A donor in a parabolic well and a perpendicular magnetic field

The confinement has ω_z = 1, and B = 0.2 lies along z. In effective atomic units and without spin, H = ½(p + A)² + ½z² − 1/r, with A = (−0.1y, 0.1x, 0). Enclose E, the lowest level with L_z = m = 0 and odd parity under z → −z, in the 3D continuum.

Bounds, including intermediate ones, are rounded outwards (lower ones down, upper ones up). Gaps and percentages come from the printed numbers.

In this sector H = H₀ − 1/r with H₀ = ½p² + 0.005ρ² + ½z², where ρ² = x² + y². Its transverse frequency is 0.1. Its spectrum in the sector starts at E₀ = 0.1 + 1.5·1 = 1.6.

Dropping the harmonic terms leaves the Coulomb level n = 2, so E ≥ −1/8. By the diamagnetic inequality in the half-space z > 0, 0.17(p + A)² − 1/r ≥ −0.125/0.34. The rest of H is at least 1.2846, so E ≥ 0.9169. Giving 0.175p² to the attraction puts its level n = 2 at −0.125/0.35. Then H₀ − 0.175p² starts at 1.6·√0.65 ≥ 1.2899. Together, E ≥ 0.9327. From above, the trial function r e^(−λr) with nℓ = 2p has ⟨H⟩ = 0.5λ² − 0.5λ + 2.265/λ², and λ = 1.6 gives E ≤ 1.3648.

To prove E ≥ ε, show that H − ε has no negative eigenvalue. For a share t of the kinetic energy, write H − ε = [t(p² + λ²)/2 − 1/r] + W. The bracket is diagonal in the Sturmians, which are Coulomb functions with the common exponent λ and ⟨1/r⟩ = 1. Its entries are tλn − 1, with n = radial nodes + ℓ + 1, so only the first few are negative. If W ≥ 0, then W ≥ WP(PWP)⁻¹PW for any projector P (Aronszajn), and with P on a few Sturmians that leaves a finite matrix. For one function φ, with w = ⟨s, Wφ⟩ on each Sturmian s, the determinant changes sign, so that one negative eigenvalue is lifted, if ⟨φ, Wφ⟩ + Σw²/(tλn − 1) < 0. Sturmians left out of a table have w = 0.

Take t = 0.235, λ = 1.8 and ε = 1.01. Then H₀ − 0.1175p² starts at 1.6·√0.765 ≥ 1.3994. That is at least ε + tλ²/2 = 1.3907, so W ≥ 0. For the single Sturmian φ with nℓ = 2p,
  Wφ = [2.754/r − 2.63 + 0.005ρ² + ½z²]φ.
The table has each operator's element between s and φ at λ = 1. By scaling, w is their sum with the weights −2.63/1.8 ≈ −1.4611, 0.005/1.8³ ≈ 8.5734e-4 and 0.5/1.8³ ≈ 0.085734, plus 2.754 for s = φ.
s (nℓ) | overlap | ρ² | z² | w | tλn − 1 | w²/(tλn − 1)
2p | 2 | 6 | 9 | 0.6086 | −0.154 | −2.405
3p | −1 | −9 | −27/2 | 0.2960 | 0.269 | 0.3257
4p | 0 | 9√10/5 | 27√10/10 | 0.7369 | 0.692 | 0.7847
4f | 0 | −12√10/5 | 12√10/5 | 0.6442 | 0.692 | 0.5997
5p | 0 | −3√5/5 | −9√5/10 | −0.1737 | 1.115 | 0.02706
5f | 0 | 6√5/5 | −6√5/5 | −0.2277 | 1.115 | 0.04650
The last column and ⟨φ, Wφ⟩ = 0.6086 add up to −0.013 < 0. That lifts the bracket's only negative entry, so E ≥ 1.01.

A mixture φ = Σ c·s does better, at t = 0.19, λ = 2 and ε = 1.051. Then H₀ − 0.095p² starts at 1.6·√0.81 ≥ 1.4400. That covers ε + tλ²/2 = 1.431. With ⟨X⟩ for ⟨s, Xφ⟩ at λ = 2,
  w = ⟨s, Wφ⟩ = 1.62·n·c − 3.051⟨1⟩ + 0.005⟨ρ²⟩ + 0.5⟨z²⟩.
s (nℓ) | c | ⟨1⟩ | ⟨ρ²⟩ | ⟨z²⟩ | w | tλn − 1 | w²/(tλn − 1)
2p | 15 | 17.00 | 16.94 | 20.66 | 7.148 | −0.24 | −212.9
3p | −4 | −12.7094 | −30.0609 | −33.2327 | 2.570 | 0.14 | 47.18
4p | −1 | 1.16228 | 23.4029 | 20.1044 | 0.1431 | 0.52 | 0.039
4f | −2 | −4.000 | −31.72 | 9.217 | 3.694 | 0.52 | 26.24
5p | 0 | 1.0607 | −6.8531 | 0.32694 | −3.107 | 0.9 | 10.73
5f | 0 | 1.4142 | 20.256 | 3.6086 | −2.409 | 0.9 | 6.448
6p | 0 | 0 | −0.8310 | −5.255 | −2.632 | 1.28 | 5.412
6f | 0 | 0 | −3.846 | −7.404 | −3.721 | 1.28 | 10.82
6h | 0 | 0 | 8.452 | −8.452 | −4.184 | 1.28 | 13.68
7p | 0 | 0 | 0.63387 | 1.5847 | 0.7955 | 1.66 | 0.38
7f | 0 | 0 | −0.2282 | 2.282 | 1.140 | 1.66 | 0.78
7h | 0 | 0 | −2.440 | 2.440 | 1.208 | 1.66 | 0.88
Here Σ cw = 89.41 and the last column sums to −90.31. Their total is negative, so E ≥ 1.051.

Now P takes all Sturmians with n ≤ N. The upper bound is Rayleigh–Ritz's in the same shells, with its own λ, and both are checked in interval arithmetic.
N | functions | λ | t | lower | upper | gap/binding | seconds, given λ
2 | 1 | 1.8 | 0.235 | 1.011 | 1.37 | 0.69 | 0.009
3 | 2 | 2.5 | 0.144 | 1.025 | 1.27 | 0.47 | 0.009
4 | 4 | 2 | 0.19 | 1.056 | 1.136 | 0.15 | 0.008
6 | 9 | 2 | 0.185 | 1.071 | 1.094 | 0.044 | 0.01
8 | 16 | 2.5 | 0.1315 | 1.0799 | 1.0856 | 0.011 | 0.02
11 | 30 | 2.5 | 0.131 | 1.08170 | 1.08266 | 0.0019 | 0.01
15 | 56 | 2.5 | 0.131 | 1.082038 | 1.082089 | 9.8e-5 | 0.02
21 | 110 | 3 | 0.09734 | 1.08205568 | 1.08205656 | 1.7e-6 | 0.08
29 | 210 | 3 | 0.09734 | 1.082056087 | 1.082056103 | 3.1e-8 | 0.3
The binding energy obeys 0.517943897 ≤ E₀ − E ≤ 0.517943913, and relative gaps use its lower end. The earlier lower bounds fall short of the best upper one by 233% (free atom), 32% (diamagnetic inequality), 29% (shared kinetic energy), 14% (one-function projection) and 6.0% (mixture).

Keeping only the lowest angular momenta, at N = 15 and the same λ, with t searched afresh:
max ℓ | its weight in ψ at N = 29 (uncertified) | lower | upper
1 | 0.8367 | 1.038 | 1.25
3 | 0.1365 | 1.072 | 1.118
5 | 0.0221 | 1.0797 | 1.0909
7 | 0.0038 | 1.08143 | 1.0843
9 | 6.8e-4 | 1.08190 | 1.08261

The best Ritz function's moments (uncertified), with the first trial's in brackets, are ⟨1/r⟩ ≈ 0.626 (0.800), ⟨ρ²⟩ ≈ 2.98 (1.17) and ⟨z²⟩ ≈ 1.37 (1.76).

Varying B:
B | E₀ | binding at least | at most
0.07 | 1.535 | 0.46669 | 0.46671
0.14 | 1.57 | 0.49575 | 0.49577
0.2 | 1.6 | 0.51794 | 0.51795
0.28 | 1.64 | 0.54423 | 0.54424

The sector's lowest level of H + gρ² is concave in g, and its slope is the mean ⟨ρ²⟩. So the chords between lower bounds at ±g and E ≤ 1.082056103 enclose that mean.
g | lower at g | lower at −g | mean ≥ | ≤
0.002 | 1.087908598 | 1.075963269 | 2.92 | 3.05
0.0001 | 1.082354072 | 1.081757511 | 2.9796 | 2.9860
0.00002 | 1.082115733 | 1.081996417 | 2.9815 | 2.9843
The magnetic moment is −dE/dB = −0.05⟨ρ²⟩, so it lies between −0.14922 and −0.14907.